A few dressed operators in place of all of T1 and T2: 8 electrons in 7 orbitals of isopropylamine with its C2–H8 bond stretched to 1.85 Å

Isopropylamine (C₃H₉N, SMILES CC(C)N, with its heavy atoms numbered from the left), with its C2–H8 bond stretched from 1.10 to 1.85 Å. Bond lengths in Å: C2–C3 1.53; C2–N 1.46. We keep 8 electrons in 7 localized RHF/6-31G* orbitals, and freeze the other 26. Filled in the mean field: 1 = σ(C2–N), 2 = σ(C2–C3), 3 = sp(N), 4 = σ(C2–H8). Empty: 5 = σ*(C2–H8), 6 = σ*(C2–C3), 7 = σ*(C2–N).

H = Σ h_pq E_pq + ½ Σ (pq|rs)(E_pq E_rs − δ_qr E_ps), where E_pq = a_p†a_q + b_p†b_q, and a and b annihilate up and down electrons. Our bounds are for this finite model, defined by these rounded integrals, with h_pq = h_qp, (pq|rs) = (qp|rs) = (rs|pq) and all others zero. Repulsion integrals under 15 were replaced by their mean field. All energies are in millihartree.
h11 = −4023, h22 = −3390, h33 = −3159, h44 = −2653, h55 = −2640, h66 = −2464, h77 = −3027, h12 = −123, h13 = −92, h14 = −68, h15 = −43, h16 = −53, h17 = −12, h23 = 92, h24 = −75, h25 = −48, h26 = −394, h27 = −117, h34 = −30, h35 = 12, h36 = 9, h37 = 106, h45 = −512, h46 = −46, h47 = −98, h56 = 12, h57 = 2, h67 = −16
(11|11) = 761, (11|22) = 391, (11|33) = 522, (11|44) = 321, (11|55) = 395, (11|66) = 398, (11|77) = 676, (22|22) = 710, (22|33) = 252, (22|44) = 328, (22|55) = 397, (22|66) = 632, (22|77) = 425, (33|33) = 706, (33|44) = 236, (33|55) = 267, (33|66) = 259, (33|77) = 500, (44|44) = 488, (44|55) = 477, (44|66) = 324, (44|77) = 335, (55|55) = 525, (55|66) = 397, (55|77) = 419, (66|66) = 616, (66|77) = 432, (77|77) = 664
(13|13) = 37, (15|15) = 17, (17|17) = 167, (25|25) = 22, (26|26) = 151, (27|27) = 21, (37|37) = 29, (45|45) = 155, (56|56) = 24, (57|57) = 26, (67|67) = 25
(11|12) = 17, (11|17) = −40, (11|23) = −19, (11|26) = 91, (11|27) = 36, (11|37) = −31, (11|45) = 112, (11|47) = 27, (11|56) = −29, (11|67) = 15, (22|13) = −19, (22|16) = 26, (22|17) = 90, (22|26) = 17, (22|36) = −26, (22|37) = −22, (22|45) = 115, (22|46) = 31, (22|57) = −26, (33|13) = 36, (33|17) = −132, (33|26) = 37, (33|27) = 23, (33|35) = −41, (33|36) = 42, (33|45) = 48, (33|47) = 21, (33|56) = −18, (33|57) = 15, (44|14) = 15, (44|15) = 22, (44|17) = 55, (44|24) = 22, (44|25) = 24, (44|26) = 61, (44|35) = 15, (44|45) = −22, (44|56) = 16, (44|67) = −15, (55|15) = 17, (55|17) = 83, (55|24) = 19, (55|25) = 17, (55|26) = 94, (55|35) = 16, (55|37) = −18, (55|45) = 34, (55|67) = −15, (66|16) = 19, (66|17) = 91, (66|36) = −24, (66|37) = −22, (66|45) = 116, (66|46) = 25, (66|57) = −20, (77|26) = 106, (77|27) = 24, (77|37) = −25, (77|45) = 125, (77|47) = 20, (77|56) = −26
(13|37) = −24, (15|57) = 18, (16|67) = 16, (17|26) = 39, (17|35) = 20, (17|36) = −21, (17|45) = 41, (24|25) = 16, (24|26) = 16, (25|56) = 20, (26|45) = 45, (27|67) = 20, (47|57) = 16

Can we bound the energy E of the lowest singlet to within 0.5 with a few well-chosen sums of cubic operators? The variational 2-RDM (two-electron reduced density matrix) lower bound, or bootstrap, is a semidefinite program. Its unknowns are the one- and two-body moments (expectation values), and it minimizes ⟨H⟩ under conditions that the true state meets. The moments that it finds, the minimizer, need not be those of any state. They can be taken real, and averaged over spin rotations. We start with the sum rules ⟨N⟩ = 8, ⟨E_pq N⟩ = 8⟨E_pq⟩ and ⟨S²⟩ = 0, and with ⟨O†O⟩ ≥ 0 for every O that removes two electrons (the P condition), adds two (Q) or moves one (G). The three-index conditions T1 and T2 are large, so we impose them only on a few chosen operators, such as eigenvectors of their matrices at the current minimizer. Each can give a separate inequality, or a row of a small matrix, which covers their combinations too. At each step we try further conditions, shortlist them by their results, and from that list keep the cheapest that meets the target, or else the cheapest that gains at least two thirds as much as the best.

For orbital 1, say, α1 = a1†a1, β1 = b1†b1, α1′ = 1 − α1, n1 = E11, m1 = 2 − n1, S1 is its spin, and z1 projects on zero occupation. A configuration lists the number of electrons in each orbital. The upper bound comes from a truncated configuration-interaction (CI) trial state, here multireference CISD (up to two electrons moved from 2222000, 2220200 or 0222002), at −15730.21. Its main configurations, with their weights rounded down, are 2222000 93.4%, 2220200 4.5%, 0222002 0.62%, 2022020 0.60%, 2121110 0.14%, 2221100 0.12%. We build several such states with the help of full CI, which is affordable here, and pick one with a small error. Full CI also guides the search, by showing how much is left to gain. Numbers are computed in floating point unless they are called proved. Proved bounds are rounded outwards. Unproved energies and gains can be off by 1 in their last digit, as we round them so that they add up. Working uses the printed numbers, an expectation value given without working uses the unrounded moments, and a 0 may be a small number rounded.

Step 1. P, Q and G give −15733.59, which leaves a gap of 3.38. We show a few of the moments, rounded, in units of 10⁻⁴. We mostly pick ones that differ a lot from the trial state's, or that a test below depends on.
moment | meaning | trial state | minimizer
m2n5 | holes in σ(C2–C3) times electrons in σ*(C2–H8) | 39 | 152
m2n6 | holes in σ(C2–C3) times electrons in σ*(C2–C3) | 285 | 329
m2n7 | holes in σ(C2–C3) times electrons in σ*(C2–N) | 14 | 116
n5n6 | electrons in σ*(C2–H8) times electrons in σ*(C2–C3) | 37 | 161
E64² | a pair from σ(C2–H8) to σ*(C2–C3) | 17 | 275
E51E74 | electrons from σ(C2–N) to σ*(C2–H8) and from σ(C2–H8) to σ*(C2–N) | 324 | 429
E62E54 | electrons from σ(C2–C3) to σ*(C2–C3) and from σ(C2–H8) to σ*(C2–H8) | −766 | −883
Against the trial state, the minimizer changes the terms of H that move no electrons by +6.4. Among the others, it saves most on moving two electrons from σ(C2–C3) and σ(C2–H8) to σ*(C2–H8) and σ*(C2–C3) (−1.1), then two electrons from σ(C2–N) and σ(C2–H8) to σ*(C2–H8) and σ*(C2–N) (−0.8), then two electrons from σ(C2–N) and sp(N) to σ*(C2–C3) and σ*(C2–N) (−0.8).
With K = n5 + n6 + n7 electrons excited, ⟨K(K − 1)⟩/⟨K⟩ would be 1 for double excitations alone. It is 1.04 in the trial state and 1.49 in the minimizer, whose excitations come in larger bunches.

Erdahl's T1 condition is ⟨O†O + OO†⟩ ≥ 0 for any sum O of products of three annihilators. The three-body terms cancel. T2 is like T1, but for products of a creator followed by two annihilators.
We count one eigenvector for each spin multiplet, and mark the quartets with a star. T1's lowest eigenvalues are −43, −37, −35, −34, −28, −28, −25, −23, −22, −21, −19. T2's lowest eigenvalues are −61, −60, −58, −56, −53, −50, −48, −48, −47, −46, −44.

To find the numbered tests, we scan thousands of simple three-index inequalities at the minimizer, and pick a few that it breaks, favouring short ones with a large estimated gain.

(1) This tests the amplitude for moving a pair from σ(C2–H8) to σ*(C2–H8) with the T1 operators u = a2a6b6, v = a2a5b5 and w = a2a4b4, writing (u,v) for ⟨u†v + vu†⟩.
(u,u) = ⟨α2α6β6 + α2′α6′β6′⟩ = ⟨α2′ − α2′α6 − α2′β6 + α6β6⟩ = 90 − 88 − 77 + 73 = −2, which is already impossible
(v,v) = ⟨α2α5β5 + α2′α5′β5′⟩ = ⟨α2′ − α2′α5 − α2′β5 + α5β5⟩ = 90 − 40 − 36 + 499 = 513
(w,w) = ⟨α2α4β4 + α2′α4′β4′⟩ = ⟨1 − α2′ − α4′ − β4′ + α2′α4′ + α2′β4′ + α4′β4′⟩ = 10000 − 90 − 509 − 509 + 31 + 27 + 483 = 9433
(u,v) = ⟨a6†b6†b5a5⟩ = −10
(u,w) = ⟨a6†b6†b4a4⟩ = 137
(v,w) = ⟨a5†b5†b4a4⟩ = −2113
For O = 11u − 4v − w, (O,O) = 121(−2) + 16(513) + 9433 − 88(−10) − 22(137) + 8(−2113) = −1639, which is impossible. The trial state gives 802.

T2′ extends T2 by letting each of its two squares add its own single annihilators, on any of the same orbitals, to O. Three sets in braces give the orbitals for each of O's three factors. Eigenvectors halfway to the trial state are taken at the mean of its moments and the minimizer's. Hastings's perturbative operators are [T, a_p] for empty p and [T†, a_p] for filled p, where T = ½ Σ (pi|qj) E_pi E_qj/(ε_i + ε_j − ε_p − ε_q), over filled i, j and empty p, q, has the double excitations of first-order perturbation theory, and ε is the diagonal of the Fock matrix.
A condition's cost is its number of Lagrange multipliers: one for an equation or inequality, and r(r + 1)/2 for each spin block with r rows, which makes 3724 for P, Q and G. Its gain is the rise in the bound when we add it and solve again.
To search for good orbitals for a type of condition, we estimate the gains of many choices, solve with up to three of the most promising, and list the best. Other candidates may just take the orbitals of a numbered test. In all we solve with 14 conditions, and list 12.
condition | cost | gain
lowest T1 eigenvector | 1 | 0.21
lowest T2 eigenvector | 1 | 0.35
(1) with any coefficients | 6 | 0.14
9 lowest T1 eigenvectors as separate inequalities | 9 | 0.40
9 lowest T2 eigenvectors as separate inequalities | 9 | 0.45
9 lowest T1 eigenvectors as one matrix | 45 | 0.55
9 lowest T1 eigenvectors halfway to the trial state as one matrix | 45 | 0.77
9 lowest T2 eigenvectors as one matrix | 45 | 0.53
9 lowest T2 eigenvectors halfway to the trial state as one matrix | 45 | 0.74
T2 on {2,6}†{2}{4,5,6} | 99 | 0.11
T2′ on the commutators [H, a_p] | 231 | 0.00
T2′ on the perturbative operators | 231 | 0.06
We keep the 9 lowest T1 eigenvectors halfway to the trial state as one matrix, and the gap falls to 2.61.

Step 2. The unit is now 10⁻⁵.
moment | meaning | trial state | minimizer
m2n6 | holes in σ(C2–C3) times electrons in σ*(C2–C3) | 2846 | 3146
m2n7 | holes in σ(C2–C3) times electrons in σ*(C2–N) | 138 | 980
n6n7 | electrons in σ*(C2–C3) times electrons in σ*(C2–N) | 139 | 934
E12E76 | electrons from σ(C2–C3) to σ(C2–N) and from σ*(C2–C3) to σ*(C2–N) | −13 | −154
E52E64 | electrons from σ(C2–C3) to σ*(C2–H8) and from σ(C2–H8) to σ*(C2–C3) | 4133 | 5992
⟨K(K − 1)⟩/⟨K⟩ is 1.30, against 1.04 in the trial state.

T1's lowest eigenvalues are −280, −238, −233, −213, −202, −178, −132, −121, −119, −96, −90. T2's lowest eigenvalues are −408, −389, −367, −345, −330, −315, −311, −286, −271, −263, −254. The lowest eigenvector of T2 begins 0.29 a4†b6a2 − 0.27 a5†a5b4 − 0.25 a1†b6a2 − 0.25 b1†b6b2 + 0.24 a5†b6a2. These terms carry 34% of its weight, and on their own give ⟨O†O + OO†⟩ = 373, so the small terms are what makes it negative.

(2) This tests the amplitude for moving two electrons from σ(C2–C3) and σ*(C2–C3) to σ(C2–N) and σ*(C2–N) with the T1 operators u = a2a6b6, v = a1a6b7 and w = b4a5a6.
(u,u) = ⟨α2α6β6 + α2′α6′β6′⟩ = ⟨α2′ − α2′α6 − α2′β6 + α6β6⟩ = 868 − 848 − 725 + 703 = −2, which is already impossible
(v,v) = ⟨α1α6β7 + α1′α6′β7′⟩ = ⟨α1′ − α1′α6 − α1′β7 + α6β7⟩ = 920 − 202 − 720 + 208 = 206
(w,w) = ⟨β4α5α6 + β4′α5′α6′⟩ = ⟨β4′ − β4′α5 − β4′α6 + α5α6⟩ = 5068 − 4853 − 174 + 188 = 229
(u,v) = ⟨a1†b7†b6a2⟩ = −79
(u,w) = ⟨a2†b6†b4a5⟩ = −66
(v,w) = ⟨a1†b7†b4a5⟩ = −61
For O = 3u + v + w, (O,O) = 9(−2) + 206 + 229 + 6(−79) + 6(−66) + 2(−61) = −575, which is impossible. The trial state gives 454. Mixing in 575/1029 ≈ 56% of the trial state would repair it, so alone it can close at most that much of the gap.

We solve with 12 conditions, and list 10.
condition | cost | gain
lowest T2 eigenvector | 1 | 0.19
(2) alone | 1 | 0.04
9 lowest T1 eigenvectors as separate inequalities | 9 | 0.25
9 lowest T2 eigenvectors as separate inequalities | 9 | 0.33
9 lowest T1 eigenvectors as one matrix | 45 | 0.33
9 lowest T2 eigenvectors as one matrix | 45 | 0.40
9 lowest T2 eigenvectors halfway to the trial state as one matrix | 45 | 0.52
18 lowest T1 eigenvectors as one matrix | 139 | 0.43
9 lowest T1 eigenvectors in one matrix with those kept | 171 | 0.46
T1 on {6}{1,2,4}{2,5,6,7} | 246 | 0.19
We keep the 9 lowest T2 eigenvectors halfway to the trial state as one matrix, and the gap falls to 2.09.

Step 3. The unit is now 10⁻⁴.
moment | meaning | trial state | minimizer
z2 | σ(C2–C3) empty | 67 | 73
m2n7 | holes in σ(C2–C3) times electrons in σ*(C2–N) | 14 | 69
n6n7 | electrons in σ*(C2–C3) times electrons in σ*(C2–N) | 14 | 67
S2·S3 | spin correlation of σ(C2–C3) and sp(N) | 0 | 4
E71E54 | electrons from σ(C2–N) to σ*(C2–N) and from σ(C2–H8) to σ*(C2–H8) | −639 | −728

T1's lowest eigenvalues are −13, −12, −11, −9.6, −8.9, −8.3, −7.5, −7.4, −6.9, −6.3, −5.1. T2's lowest eigenvalues are −21, −20, −18, −17, −17, −16, −16, −16, −15, −14, −14. The lowest eigenvector of T2 begins 0.19 a2†b6a2 − 0.19 a2†a7b2 + 0.19 a4†b4a2 + 0.17 a2†b7a2 + 0.17 a5†a5b4. These terms carry 17% of its weight, and on their own give ⟨O†O + OO†⟩ = 659.

(3) This tests the amplitude for moving an electron from σ(C2–C3) to σ*(C2–C3) with the T2 operators u = b2†a2a6, v = b3†a3a6 and w = b1†a1a2.
(u,u) = ⟨α2β2′α6 + α2′β2α6′⟩ = ⟨α2′ − α2′β2′ − α2′α6 + β2′α6⟩ = 86 − 73 − 84 + 71 = 0
(v,v) = ⟨α3β3′α6 + α3′β3α6′⟩ = ⟨α3′ − α3′β3′ − α3′α6 + β3′α6⟩ = 17 − 5 − 8 + 5 = 9
(w,w) = ⟨α1β1′α2 + α1′β1α2′⟩ = ⟨β1′ − α1′β1′ + α1′α2′ − β1′α2′⟩ = 90 − 70 + 11 − 15 = 16
(u,v) = ⟨−a2†b3†b2a3⟩ = 3
(u,w) = ⟨a6†b1†b2a1⟩ = 3
(v,w) = 0
For O = 7u − 2v − w, (O,O) = 49(0) + 4(9) + 16 − 28(3) − 14(3) + 4(0) = −74, which is impossible. The trial state gives 105. So alone it can close at most 74/179 ≈ 41% of the gap.

We solve with 12 conditions, and list 11.
condition | cost | gain
(3) alone | 1 | 0.01
9 lowest T1 eigenvectors as separate inequalities | 9 | 0.13
9 lowest T2 eigenvectors as separate inequalities | 9 | 0.18
18 lowest T1 eigenvectors as separate inequalities | 18 | 0.17
9 lowest T1 eigenvectors as one matrix | 45 | 0.20
9 lowest T2 eigenvectors as one matrix | 45 | 0.24
9 lowest T2 eigenvectors halfway to the trial state as one matrix | 45 | 0.35
9 lowest T1 eigenvectors in one matrix with those kept | 171 | 0.28
9 lowest T2 eigenvectors in one matrix with those kept | 171 | 0.34
T2′ on the commutators [H, a_p] | 231 | 0.00
T1 on {6}{2,5,7}{1,2,4,6} | 246 | 0.05
We keep the 9 lowest T2 eigenvectors halfway to the trial state as one matrix, and the gap falls to 1.74.

Step 4.
moment | meaning | trial state | minimizer
m3 | holes in sp(N) | 19 | 32
n5 | electrons in σ*(C2–H8) | 987 | 1015
m3n5 | holes in sp(N) times electrons in σ*(C2–H8) | 12 | 32
E62² | a pair from σ(C2–C3) to σ*(C2–C3) | −1596 | −1640
E51E74 | electrons from σ(C2–N) to σ*(C2–H8) and from σ(C2–H8) to σ*(C2–N) | 324 | 411
Against the trial state, the minimizer changes the terms of H that move no electrons by +3.40. Among the others, it saves most on moving a pair from σ(C2–C3) to σ*(C2–C3) (−0.66), then two electrons from σ(C2–N) and σ(C2–H8) to σ*(C2–H8) and σ*(C2–N) (−0.58), then two electrons from σ(C2–C3) and σ(C2–H8) to σ*(C2–H8) and σ*(C2–C3) (−0.52).

T1's lowest eigenvalues are −11, −8.2, −7.5, −6.7, −6.2, −5.8, −4.6, −4.2*, −4.1, −3.7, −3.5*. T2's lowest eigenvalues are −15, −13, −13, −12, −12, −11, −10, −10*, −10, −9.5, −9.4*. The lowest eigenvector of T2 begins 0.40 b7†b5b4 + 0.24 a7†a5b4 + 0.23 a5†a6b5 − 0.19 a5†a7b5 + 0.19 b5†b6b5. These terms carry 34% of its weight, and on their own give ⟨O†O + OO†⟩ = 23.

condition | cost | gain
9 lowest T1 eigenvectors as separate inequalities | 9 | 0.13
9 lowest T2 eigenvectors as separate inequalities | 9 | 0.12
18 lowest T2 eigenvectors as separate inequalities | 18 | 0.14
9 lowest T1 eigenvectors halfway to the trial state as one matrix | 31 | 0.24
9 lowest T1 eigenvectors as one matrix | 37 | 0.19
9 lowest T2 eigenvectors as one matrix | 37 | 0.15
T1 on {2}{4,6}{4,5,7} | 81 | 0.01
9 lowest T1 eigenvectors in one matrix with those kept | 154 | 0.26
9 lowest T2 eigenvectors in one matrix with those kept | 352 | 0.31
We keep the 9 lowest T1 eigenvectors halfway to the trial state as one matrix, and the gap falls to 1.50.

Step 5. The unit is now 10⁻⁵.
moment | meaning | trial state | minimizer
n5 | electrons in σ*(C2–H8) | 9872 | 10282
m1n7 | holes in σ(C2–N) times electrons in σ*(C2–N) | 2965 | 3112
m3n7 | holes in sp(N) times electrons in σ*(C2–N) | 227 | 410
n6n7 | electrons in σ*(C2–C3) times electrons in σ*(C2–N) | 139 | 393
E62² | a pair from σ(C2–C3) to σ*(C2–C3) | −15962 | −16351

T1's lowest eigenvalues are −73, −66, −57, −47, −44, −37, −36, −30*, −30, −25, −25. T2's lowest eigenvalues are −109, −101, −100, −99, −92, −88, −84, −82, −79, −77, −71. The lowest eigenvector of T2 begins 0.25 b7†b6b2 + 0.21 a5†a6b2 − 0.19 a6†b6a6 − 0.18 a4†a6b2 + 0.17 a1†a6b2. These terms carry 20% of its weight, and on their own give ⟨O†O + OO†⟩ = 49.

(4) This tests the amplitude for moving an electron from σ(C2–N) to σ(C2–C3) with the T1 operators u = a1a3a7 and v = a2a3a7.
(u,u) = ⟨α1α3α7 + α1′α3′α7′⟩ = ⟨α7 + α1′α3′ − α1′α7 − α3′α7⟩ = 922 + 40 − 857 − 108 = −3, which is already impossible
(v,v) = ⟨α2α3α7 + α2′α3′α7′⟩ = ⟨α7 + α2′α3′ − α2′α7 − α3′α7⟩ = 922 + 31 − 94 − 108 = 751
(u,v) = ⟨−a2†a1α3′ + a2†a1α7⟩ = −7 + 69 = 62
For O = 12u − v, (O,O) = 144(−3) + 751 − 24(62) = −1169, which is impossible. The trial state gives 1460. So alone it can close at most 1169/2629 ≈ 44% of the gap.

We solve with 12 conditions, and list 10.
condition | cost | gain
(4) alone | 1 | 0.01
9 lowest T1 eigenvectors as separate inequalities | 9 | 0.08
9 lowest T2 eigenvectors as separate inequalities | 9 | 0.11
9 lowest T1 eigenvectors as one matrix | 37 | 0.10
9 lowest T1 eigenvectors halfway to the trial state as one matrix | 37 | 0.13
9 lowest T2 eigenvectors halfway to the trial state as one matrix | 37 | 0.19
9 lowest T2 eigenvectors as one matrix | 45 | 0.13
T1 on {3}{1,2}{4,5,7} | 99 | 0.01
9 lowest T1 eigenvectors in one matrix with those kept | 306 | 0.20
9 lowest T2 eigenvectors in one matrix with those kept | 378 | 0.24
We keep the 9 lowest T2 eigenvectors halfway to the trial state as one matrix, and the gap falls to 1.31.

Step 6. The unit is now 10⁻⁴.
moment | meaning | trial state | minimizer
m2n7 | holes in σ(C2–C3) times electrons in σ*(C2–N) | 14 | 33
n5n7 | electrons in σ*(C2–H8) times electrons in σ*(C2–N) | 34 | 56
n6n7 | electrons in σ*(C2–C3) times electrons in σ*(C2–N) | 14 | 35
E62² | a pair from σ(C2–C3) to σ*(C2–C3) | −1596 | −1631
E71E54 | electrons from σ(C2–N) to σ*(C2–N) and from σ(C2–H8) to σ*(C2–H8) | −639 | −690

T1's lowest eigenvalues are −5.3, −5.0, −4.5, −3.9, −3.6, −3.3, −2.9, −2.6, −2.5*, −2.1*, −1.8. T2's lowest eigenvalues are −9.1, −8.3, −7.9, −7.5, −7.1, −6.9, −6.4, −6.2, −5.9, −5.7, −5.7*. The lowest eigenvector of T2 begins 0.37 b4†b5b4 − 0.26 a5†a5b4 − 0.22 b5†b5b4 + 0.21 a4†b5a4 − 0.18 a4†b4a4. These terms carry 33% of its weight, and on their own give ⟨O†O + OO†⟩ = 3601.

condition | cost | gain
9 lowest T1 eigenvectors as separate inequalities | 9 | 0.04
9 lowest T2 eigenvectors as separate inequalities | 9 | 0.07
9 lowest T1 eigenvectors halfway to the trial state as one matrix | 31 | 0.09
9 lowest T1 eigenvectors as one matrix | 37 | 0.06
9 lowest T2 eigenvectors halfway to the trial state as one matrix | 37 | 0.15
9 lowest T2 eigenvectors as one matrix | 45 | 0.09
T2 on {2,4,5}†{6}{2,4,5} | 216 | 0.00
9 lowest T1 eigenvectors in one matrix with those kept | 306 | 0.15
9 lowest T2 eigenvectors in one matrix with those kept | 631 | 0.27
We keep the 9 lowest T2 eigenvectors in one matrix with those kept, and the gap falls to 1.04.

We stop here, at our limit of six steps.

These six additions cost 834, and fall short of the target. Leaving out each addition in turn would lose 0.01, 0.00, 0.00, 0.16, 0.00 and 0.27. For comparison, P, Q and G would leave 1.29 with all of T1 at a cost of 6958, or 0.25 with all of T2′ at a cost of 74781.

For the conditions that we kept, the Lagrange multipliers write H as a constant plus terms with nonnegative expectation values (a sum-of-squares certificate, too long to print). Rounding them and the trial state, checking in exact arithmetic and rounding the result outwards proves −15731.25 ≤ E ≤ −15730.20.
Evaluating the certificate in the trial state shows where the remaining gap is, rounded so as to add up: 0.03 in P, 0.15 in Q, 0.40 in G, 0.05 in step 1's addition, 0.08 in step 4's addition and 0.33 in step 6's addition. The other conditions have under 0.01 each. Full CI gives −15730.37, so 0.16 of the gap is the trial state's own error.